Ising chain, with J₁, J₂, J₄, K, L and h

An infinite chain has spins σ = ±1. The energy is the sum over i of w = J₁σᵢ₋₁σᵢ + J₂σᵢ₋₂σᵢ + J₄σᵢ₋₄σᵢ + Kσᵢ₋₂σᵢ₋₁σᵢ + Lσᵢ₋₄σᵢ₋₂σᵢ − hσᵢ. Bound the least energy per site, E₀, over all sequences, for (J₁, J₂, J₄, K, L, h) = (2, 2, 2, −1, 1, 2), (−1, 6, 3, −2, 4, 24) and (2, 3, −2, 1, −2, 3).

A sequence is a walk v → v′ on 16 states, the last four symbols, and w(x) is the cost of appending x. For any function u, u(v′) − u(v) telescopes, so E₀ ≥ min [w + u(v′) − u(v)] over all steps. Any cycle's mean cost is an upper bound, and the best u reaches the minimum mean cycle.

For (2, 2, 2, −1, 1, 2), no step is cheaper than appending + to −+−−, so E₀ ≥ −2 − 2 − 2 − 1 + 1 − 2 = −8. Let fₖ(v) = min [w + fₖ₋₁(v′)], with f₀ = 0, be the least cost of k steps from v.

v | w(+) | w(−) | f₁ | f₂ | f₃ | f₄ | f₅ | f₆ | f₇
++++ | 4 | −4 | −4 | −6 | −12 | −12 | −16 | −18 | −22
+++− | 2 | −2 | −2 | −8 | −8 | −12 | −14 | −18 | −22
++−+ | 0 | 0 | 0 | −4 | −10 | −10 | −14 | −18 | −20
++−− | −6 | 6 | −6 | −6 | −10 | −12 | −16 | −20 | −22
+−++ | 4 | −4 | −4 | −8 | −8 | −12 | −18 | −18 | −22
+−+− | 2 | −2 | −2 | −10 | −10 | −14 | −16 | −20 | −24
+−−+ | 0 | 0 | 0 | −4 | −6 | −10 | −14 | −16 | −18
+−−− | −6 | 6 | −6 | −8 | −10 | −12 | −16 | −18 | −24
−+++ | −2 | 2 | −2 | −6 | −8 | −14 | −14 | −18 | −20
−++− | −4 | 4 | −4 | −4 | −8 | −14 | −14 | −18 | −22
−+−+ | −2 | 2 | −2 | −6 | −10 | −10 | −14 | −20 | −20
−+−− | −8 | 8 | −8 | −8 | −12 | −14 | −18 | −22 | −24
−−++ | −2 | 2 | −2 | −4 | −8 | −10 | −16 | −16 | −20
−−+− | −4 | 4 | −4 | −6 | −10 | −14 | −14 | −18 | −24
−−−+ | −2 | 2 | −2 | −4 | −6 | −10 | −12 | −18 | −18
−−−− | −8 | 8 | −8 | −10 | −12 | −14 | −18 | −20 | −26

Cutting the walk into free pieces of k steps gives E₀ ≥ min fₖ/k = −8, −5, −4, −7/2, −18/5, −11/3, −26/7. Karp's algorithm finds the cycle (++−+−−+−), which gives E₀ ≤ −3, leaving gaps of 45%, 18%, 9.1%, 4.5%, 5.5%, 6.1%, 6.5%. Gaps are relative to the full range of the energy per site, from the minimum to the maximum mean cycle, 11. Take u = min [fₖ + 3k] over k = 0 to 7. Then no excess Δ = w + u(v′) − u(v) + 3 is negative:

v | u | Δ(+) | Δ(−)
++++ | −3 | 7 | 0
+++− | −2 | 6 | 0
++−+ | −1 | 1 | 0
++−− | −3 | 0 | 9
+−++ | −3 | 8 | 0
+−+− | −4 | 7 | 0
+−−+ | 0 | 2 | 0
+−−− | −3 | 0 | 7
−+++ | −2 | 0 | 5
−++− | −2 | 0 | 6
−+−+ | −2 | 0 | 3
−+−− | −5 | 0 | 13
−−++ | −1 | 0 | 4
−−+− | −3 | 0 | 5
−−−+ | 0 | 0 | 2
−−−− | −5 | 0 | 11

Δ vanishes along −−+− → −+−+ → +−++ → −++− → ++−+ → +−+− → −+−− → +−−+ → −−+−, which repeats (++−+−−+−), so E₀ = (−J₁ − 2J₄)/2 = −3. No other cycle ties. A cheapest fault, …(++−+−−+−) ++−++−+−−+− (++−+−−+−)…, pays 1 on ++−+ → +−++. Now vary h ≥ 0 alone. As E₀ is concave, certificates at the crossings and limits (not shown) prove the whole table.

a ground state | E₀ | range
(++−+−−+−) | −3 | 0 ≤ h ≤ 3
(++−) | (−6 − h)/3 | 3 ≤ h ≤ 12
(+) | 6 − h | h ≥ 12

For (−1, 6, 3, −2, 4, 24), no step is cheaper than appending + to ++−−, so E₀ ≥ 1 − 6 + 3 − 2 − 4 − 24 = −32.

v | w(+) | w(−) | f₁ | f₂ | f₃ | f₄ | f₅
++++ | −14 | 14 | −14 | −28 | −42 | −56 | −70
+++− | −8 | 8 | −8 | −38 | −54 | −82 | −110
++−+ | −30 | 30 | −30 | −44 | −72 | −86 | −100
++−− | −32 | 32 | −32 | −62 | −90 | −118 | −132
+−++ | −14 | 14 | −14 | −42 | −56 | −70 | −84
+−+− | −8 | 8 | −8 | −36 | −52 | −80 | −108
+−−+ | −30 | 30 | −30 | −58 | −86 | −100 | −114
+−−− | −32 | 32 | −32 | −60 | −88 | −116 | −130
−+++ | −28 | 28 | −28 | −42 | −56 | −70 | −84
−++− | −22 | 22 | −22 | −52 | −66 | −94 | −108
−+−+ | −28 | 28 | −28 | −42 | −70 | −84 | −98
−+−− | −30 | 30 | −30 | −60 | −88 | −116 | −130
−−++ | −28 | 28 | −28 | −56 | −70 | −84 | −98
−−+− | −22 | 22 | −22 | −50 | −64 | −92 | −106
−−−+ | −28 | 28 | −28 | −56 | −84 | −98 | −112
−−−− | −30 | 30 | −30 | −58 | −86 | −114 | −128

So E₀ ≥ min fₖ/k = −32, −31, −30, −59/2, −132/5. Karp's algorithm finds the cycle (++++−−), which gives E₀ ≤ −16, leaving gaps of 35%, 33%, 30%, 29%, 23%. Gaps are relative to the full range, 46. Take u = min [fₖ + 16k] over k = 0 to 5. Then no excess Δ = w + u(v′) − u(v) + 16 is negative:

v | u | Δ(+) | Δ(−)
++++ | 0 | 2 | 0
+++− | −30 | 14 | 0
++−+ | −24 | 0 | 42
++−− | −54 | 0 | 50
+−++ | −10 | 0 | 10
+−+− | −28 | 14 | 0
+−−+ | −38 | 0 | 56
+−−− | −52 | 0 | 50
−+++ | −12 | 0 | 26
−++− | −30 | 0 | 14
−+−+ | −22 | 0 | 38
−+−− | −52 | 0 | 46
−−++ | −24 | 0 | 38
−−+− | −28 | 0 | 14
−−−+ | −36 | 0 | 52
−−−− | −50 | 0 | 46

Δ vanishes along ++−− → +−−+ → −−++ → −+++ → ++++ → +++− → ++−−, which repeats (++++−−), so E₀ = (J₁ − J₂ − J₄ + K − 3L − h)/3 = −16. No other cycle ties. A cheapest fault, …(++++−−) +++++−− (++++−−)…, pays 2 on ++++ → ++++. Now vary J₄ alone.

a ground state | E₀ | range
(+) | J₄ − 17 | J₄ ≤ 3/2
(++++−−) | (−45 − J₄)/3 | 3/2 ≤ J₄ ≤ 87/4
(++++−−−−) | (−1 − 2J₄)/2 | J₄ ≥ 87/4

For (2, 3, −2, 1, −2, 3), no step is cheaper than appending + to +++−, so E₀ ≥ −2 + 3 − 2 − 1 − 2 − 3 = −7.

v | w(+) | w(−) | f₁ | f₂ | f₃ | f₄
++++ | −1 | 1 | −1 | −6 | −11 | −12
+++− | −7 | 7 | −7 | −12 | −13 | −20
++−+ | −5 | 5 | −5 | −6 | −13 | −20
++−− | −7 | 7 | −7 | −12 | −19 | −20
+−++ | −1 | 1 | −1 | −8 | −15 | −20
+−+− | −7 | 7 | −7 | −12 | −13 | −20
+−−+ | −5 | 5 | −5 | −12 | −13 | −20
+−−− | −7 | 7 | −7 | −12 | −19 | −20
−+++ | 7 | −7 | −7 | −14 | −19 | −20
−++− | 1 | −1 | −1 | −8 | −13 | −20
−+−+ | −5 | 5 | −5 | −6 | −13 | −20
−+−− | −7 | 7 | −7 | −12 | −19 | −20
−−++ | 7 | −7 | −7 | −8 | −15 | −20
−−+− | 1 | −1 | −1 | −8 | −13 | −20
−−−+ | −5 | 5 | −5 | −12 | −13 | −20
−−−− | −7 | 7 | −7 | −12 | −19 | −20

So E₀ ≥ min fₖ/k = −7, −7, −19/3, −5. Karp's algorithm finds the cycle (+++−), which gives E₀ ≤ −5, leaving gaps of 17%, 17%, 11%, 0. Gaps are relative to the full range, 12. Take u = min [fₖ + 5k] over k = 0 to 4. Then no excess Δ = w + u(v′) − u(v) + 5 is negative:

v | u | Δ(+) | Δ(−)
++++ | 0 | 4 | 4
+++− | −2 | 0 | 10
++−+ | 0 | 0 | 8
++−− | −4 | 0 | 12
+−++ | 0 | 0 | 6
+−+− | −2 | 0 | 10
+−−+ | −2 | 0 | 12
+−−− | −4 | 0 | 12
−+++ | −4 | 16 | 0
−++− | 0 | 6 | 0
−+−+ | 0 | 0 | 8
−+−− | −4 | 0 | 12
−−++ | −2 | 10 | 0
−−+− | 0 | 6 | 0
−−−+ | −2 | 0 | 12
−−−− | −4 | 0 | 12

Δ vanishes along +++− → ++−+ → +−++ → −+++ → +++−, which repeats (+++−), so E₀ = (2J₄ − K + L − h)/2 = −5. The only other such cycle, (++−−), shares no state with it, so there is no residual entropy. Now vary K alone.

a ground state | E₀ | range
(+) | K − 2 | K ≤ −3
(++−−) | −5 | −3 ≤ K ≤ 1
(+++−) | (−9 − K)/2 | 1 ≤ K ≤ 9
(++−) | −K | K ≥ 9